Energy bounds for the spin-1 XX chain with silver-mean bonds

An infinite chain has spins Sₙ of length 1 (ħ = 1). A bond of type A adds SˣₙSˣₙ₊₁ + SʸₙSʸₙ₊₁ to H, and one of type B adds 0.25 (SˣₙSˣₙ₊₁ + SʸₙSʸₙ₊₁). The letters are those of the infinite word that A → AAB, B → A generates. Bound the ground-state energy per site, e.

Bounds are rounded outwards (lower ones down, upper ones up). Gaps come from the printed bounds.

The word begins AABAABAAABAABAAABAABAABA. The letter counts transform by [[2, 1], [1, 0]], with leading eigenvalue 1 + √2, so A and B have frequencies √2/2 and (2 − √2)/2. Counting longer words in the substituted ones gives theirs likewise. Share each term equally among the windows of three spins that hold it. H is the sum of the windows' operators, so e is at least the mean of their lowest levels.

bonds | frequency | operator | lowest level
AA | −1 + √2 | 0.5 (Sˣ₁Sˣ₂ + Sʸ₁Sʸ₂) + 0.5 (Sˣ₂Sˣ₃ + Sʸ₂Sʸ₃) | −√6/2 ≈ −1.2247
AB | (2 − √2)/2 | 0.5 (Sˣ₁Sˣ₂ + Sʸ₁Sʸ₂) + 0.125 (Sˣ₂Sˣ₃ + Sʸ₂Sʸ₃) | −0.7871
BA | (2 − √2)/2 | 0.125 (Sˣ₁Sˣ₂ + Sʸ₁Sʸ₂) + 0.5 (Sˣ₂Sˣ₃ + Sʸ₂Sʸ₃) | −0.7871

So e ≥ −0.9684.

On four spins equal shares give −0.9475. Shares may depend on the word, if they still add up along the chain. These optimized and rounded ones do better:

bonds | frequency | operator | lowest level
AAA | (−4 + 3√2)/2 | 0.3 (Sˣ₁Sˣ₂ + Sʸ₁Sʸ₂) + 0.4 (Sˣ₂Sˣ₃ + Sʸ₂Sʸ₃) + 0.3 (Sˣ₃Sˣ₄ + Sʸ₃Sʸ₄) | −1.1816
AAB | (2 − √2)/2 | 0.3 (Sˣ₁Sˣ₂ + Sʸ₁Sʸ₂) + 0.7 (Sˣ₂Sˣ₃ + Sʸ₂Sʸ₃) + 0.15 (Sˣ₃Sˣ₄ + Sʸ₃Sʸ₄) | −1.3621
ABA | (2 − √2)/2 | 0 | 0
BAA | (2 − √2)/2 | 0.1 (Sˣ₁Sˣ₂ + Sʸ₁Sʸ₂) + 0.7 (Sˣ₂Sˣ₃ + Sʸ₂Sʸ₃) + 0.3 (Sˣ₃Sˣ₄ + Sʸ₃Sʸ₄) | −1.3097

So e ≥ −0.9260.

On five spins equal shares give −0.9329. These optimized and rounded ones do better:

bonds | frequency | operator | lowest level
AAAB | (−4 + 3√2)/2 | 0.3 (Sˣ₁Sˣ₂ + Sʸ₁Sʸ₂) + 0.5 (Sˣ₂Sˣ₃ + Sʸ₂Sʸ₃) + 0.7 (Sˣ₃Sˣ₄ + Sʸ₃Sʸ₄) + 0.15 (Sˣ₄Sˣ₅ + Sʸ₄Sʸ₅) | −1.9140
AABA | (2 − √2)/2 | 0 | 0
ABAA | (2 − √2)/2 | 0 | 0
BAAA | (−4 + 3√2)/2 | 0.1 (Sˣ₁Sˣ₂ + Sʸ₁Sʸ₂) + 0.7 (Sˣ₂Sˣ₃ + Sʸ₂Sʸ₃) + 0.5 (Sˣ₃Sˣ₄ + Sʸ₃Sʸ₄) + 0.3 (Sˣ₄Sˣ₅ + Sʸ₄Sʸ₅) | −1.8613
BAAB | 3 − 2√2 | 0.1 (Sˣ₁Sˣ₂ + Sʸ₁Sʸ₂) + Sˣ₂Sˣ₃ + Sʸ₂Sʸ₃ + Sˣ₃Sˣ₄ + Sʸ₃Sʸ₄ + 0.15 (Sˣ₄Sˣ₅ + Sʸ₄Sʸ₅) | −2.6251

So e ≥ −0.9085.

From above, cut the chain into blocks in symmetrized ground states, so that cut bonds average to zero. For example, open blocks have ground energies −1.414 for A, −0.354 for B, −3.575 for AAA, −2.660 for AAB and −2.904 for ABA. Optimized cuts give e ≤ −0.603 for blocks of up to 2 spins, −0.853 for 4, −0.859 for 6, −0.871 for 8 and −0.874 for 10. With up to six, the main blocks are AAA (48.5% of the spins), AABAA (30.2%) and AA (21.3%). After 8 substitutions A and B become blocks of 1393 and 577 spins that tile the chain with the frequencies of A and B. On them, matrix-product states of bond dimension 16 have energies of at most −1238.98 and −513.49, so the mean energy over the mean length gives e ≤ −0.889.

In the optimized lower bounds below, each window may pass to the next any operator on their common spins, which can beat the shares printed above. A gap is the distance to −0.889, as a fraction of |e| ≈ 0.889.

spins | words | equal shares | gap | optimized | gap | time
3 | 3 | −0.9684 | 8.9% | −0.958 | 7.8% | 0.2 s
4 | 4 | −0.9475 | 6.6% | −0.921 | 3.6% | 0.6 s
5 | 5 | −0.9329 | 4.9% | −0.907 | 2.0% | 6 s

Hence −0.907 ≤ e ≤ −0.889. The lower bound comes from the optimized windows of five spins in this table, by a separate certificate that is not printed.